The first gap of the optical superlattice −6 cos 2x + 12 cos 4x

An atom on the infinite line has H = −d²/dx² + V with V = −6 cos 2x + 12 cos 4x, of period π, in recoil units. Bound the gap between bands 1 and 2.

Bounds are rounded outwards (lower ones down, upper ones up). Percentages, and bounds on the gap for this V, come from the printed numbers.

V is even, so by Floquet theory gap n lies between the levels aₙ and bₙ that grow out of cos nx and sin nx. Here they are a₁ and b₁, of antiperiod π. Subdividing the period proves V ≥ v = −12.4, against −18 from the amplitudes alone.

a₁ is the lowest level among cos x, cos 3x, cos 5x, …, where
V cos x = −3 cos x + 3 cos 3x + 6 cos 5x
V cos 3x = 3 cos x − 3 cos 5x + 6 cos 7x
V cos 5x = 6 cos x − 3 cos 3x − 3 cos 7x + 6 cos 9x
V cos 7x = 6 cos 3x − 3 cos 5x − 3 cos 9x + 6 cos 11x
Twice the mean of f(H − E)g, for f and g up to cos 7x, is the matrix

  [−2 − E, 3, 6, 0]
  [3, 9 − E, −3, 6]
  [6, −3, 25 − E, −3]
  [0, 6, −3, 49 − E]

At E = −4.258 its pivots in Gaussian elimination (exact in sign) are 2.26, 9.27, 0.332 and −1.24. As one is negative, min–max gives a₁ < −4.258. On the omitted waves H − E ≥ q² + v − E, where q ≥ 9 is the wave number. So the Schur complement is at least the matrix minus Σ uuᵀ/(q² + v − E), with u each wave's column of couplings. For the lower bound take E = −4.285:

omitted | u | denominator
cos 9x | (0, 0, 6, −3) | 81 − 12.4 + 4.285 = 72.885
cos 11x | (0, 0, 0, 6) | 121 − 12.4 + 4.285 = 112.885

The entries that change are
(3, 3): 29.285 − 36/72.885 ≈ 28.7911
(3, 4): −3 + 18/72.885 ≈ −2.7530
(4, 4): 53.285 − 9/72.885 − 36/112.885 ≈ 52.8426

The pivots become 2.29, 9.35, 0.377 and 1.49. As none is negative, a₁ ≥ −4.285.

b₁ is the lowest level among sin x, sin 3x, sin 5x, …, where
V sin x = 3 sin x − 9 sin 3x + 6 sin 5x
V sin 3x = −9 sin x − 3 sin 5x + 6 sin 7x
V sin 5x = 6 sin x − 3 sin 3x − 3 sin 7x + 6 sin 9x
V sin 7x = 6 sin 3x − 3 sin 5x − 3 sin 9x + 6 sin 11x
Up to sin 7x the matrix is

  [4 − E, −9, 6, 0]
  [−9, 9 − E, −3, 6]
  [6, −3, 25 − E, −3]
  [0, 6, −3, 49 − E]

At E = −3.452 its pivots are 7.45, 1.58, 12.2 and −0.138. As one is negative, b₁ < −3.452. For the lower bound take E = −3.458:

omitted | u | denominator
sin 9x | (0, 0, 6, −3) | 81 − 12.4 + 3.458 = 72.058
sin 11x | (0, 0, 0, 6) | 121 − 12.4 + 3.458 = 112.058

The entries that change are
(3, 3): 28.458 − 36/72.058 ≈ 27.9584
(3, 4): −3 + 18/72.058 ≈ −2.7502
(4, 4): 52.458 − 9/72.058 − 36/112.058 ≈ 52.0118

The pivots become 7.46, 1.60, 11.9 and 0.0805. As none is negative, b₁ ≥ −3.458.

So 0.8 ≤ b₁ − a₁ ≤ 0.833. With other numbers of waves in each sector:

waves | a₁ | b₁ | uncertainty/gap | time
1 | [−6.7, −1.9] | [−10, 5] | 2404% | 2 ms
2 | [−5.3, −2.7] | [−3.74, −2.84] | 425% | 2 ms
3 | [−4.288, −4.241] | [−3.55, −3.17] | 52% | 2 ms
4 | [−4.285, −4.258] | [−3.4576, −3.4527] | 3.9% | 2 ms
5 | [−4.280596, −4.280499] | [−3.4573, −3.4553] | 0.25% | 2 ms
6 | [−4.280594, −4.280533] | [−3.4570595, −3.4570537] | 0.0081% | 3 ms
7 | [−4.28058952, −4.28058945] | [−3.4570593, −3.4570569] | 0.00030% | 2 ms

The gap therefore lies in [0.82353015, 0.82353262]. Against b₁ ≈ −3.457059 (from a more precise calculation), the upper bound from four waves, −3.452745, is 0.004314 too high and the lower one, −3.457563, is 0.000504 too low. Using the smallest denominator throughout would leave it 0.001474 too low. Aronszajn's projection of V − v on the same waves leaves it 0.000308 too low.

A band's Wannier function is centred on x = 0 if its two edges have the same parity, and on π/2 otherwise (Kohn, Zak). Certified with up to 24 waves, and rounded outwards:

band | bottom | top | centre
1 | a₀ ≥ −4.41 | a₁ ≤ −4.28 | 0
2 | b₁ ≥ −3.46 | b₂ ≤ −3.28 | 0
3 | a₂ ≥ 7.97 | a₃ ≤ 8.88 | 0

Changing one amplitude:

amplitude of cos 4x | a₁ − b₁
−12 | [−10.4, −10.3]
0 | [−5.31, −5.30]
6 | [−2.25, −2.24]
12 | [−0.824, −0.823]
24 | [−0.141, −0.140]
36 | [−0.0335, −0.0334]